Bound states of a network with two attractive vertices and two leads

The wires are AB, AC, AD, BC, BE, DF, EF of length 1. Half-infinite leads start at E (two of them). A continuous ψ has the energy ∫ψ′² + Σαψ(vertex)², with α = −1 at C; α = −1/2 at B; α = 1 at E; α = 3 at A, D and F. Count the levels λ = −κ² below the continuum, and bound them.

Bounds on λ and κ are rounded outwards (lower ones down, upper ones up).

For given vertex values, named after the vertices, the least energy is approached with ψ linear on the wires and nearly constant on the leads:

6A² + 5B²/2 + C² + 5D² + 3E² + 5F² − 2AB − 2AC − 2AD − 2BC − 2BE − 2DF − 2EF
= (C − A − B)² + 5(A − 2B/5 − D/5)² + (7/10)(B − 4D/7 − 10E/7)² + (32/7)(D − E/8 − 7F/32)² + (3/2)(E − 3F/4)² + (63/16)F².

No square is negative, so nothing lies below zero.

Cutting every wire at its midpoint lowers all levels, and forcing ψ = 0 at a vertex's neighbours raises the lowest. Either way, each attractive vertex is left at the centre of a star, whose κ solves one equation.

vertex | cut star | pinned star
B | κ[3 tanh(κ/2)] = 1/2, κ ≤ 0.586 | unbound: Σ1/ℓ = 3 ≥ 1/2
C | κ[2 tanh(κ/2)] = 1, κ ≤ 1.044 | unbound: Σ1/ℓ = 2 ≥ 1

So the stars only exclude levels below −1.09.

With R the inverse of the zero-energy form's matrix, changing one α by −1/Rᵥᵥ makes that form singular, and a level passes through zero.

vertex | α | Rᵥᵥ | the count becomes
A | 3 | 17/21 | 1 for α < 30/17 ≈ 1.76
B | −1/2 | 214/63 | 1 for α < −85/107 ≈ −0.794
C | −1 | 508/63 | 1 for α < −571/508 ≈ −1.12
D | 3 | 16/63 | 1 for α < −15/16 ≈ −0.938
E | 1 | 17/21 | 1 for α < −4/17 ≈ −0.235
F | 3 | 16/63 | 1 for α < −15/16 ≈ −0.938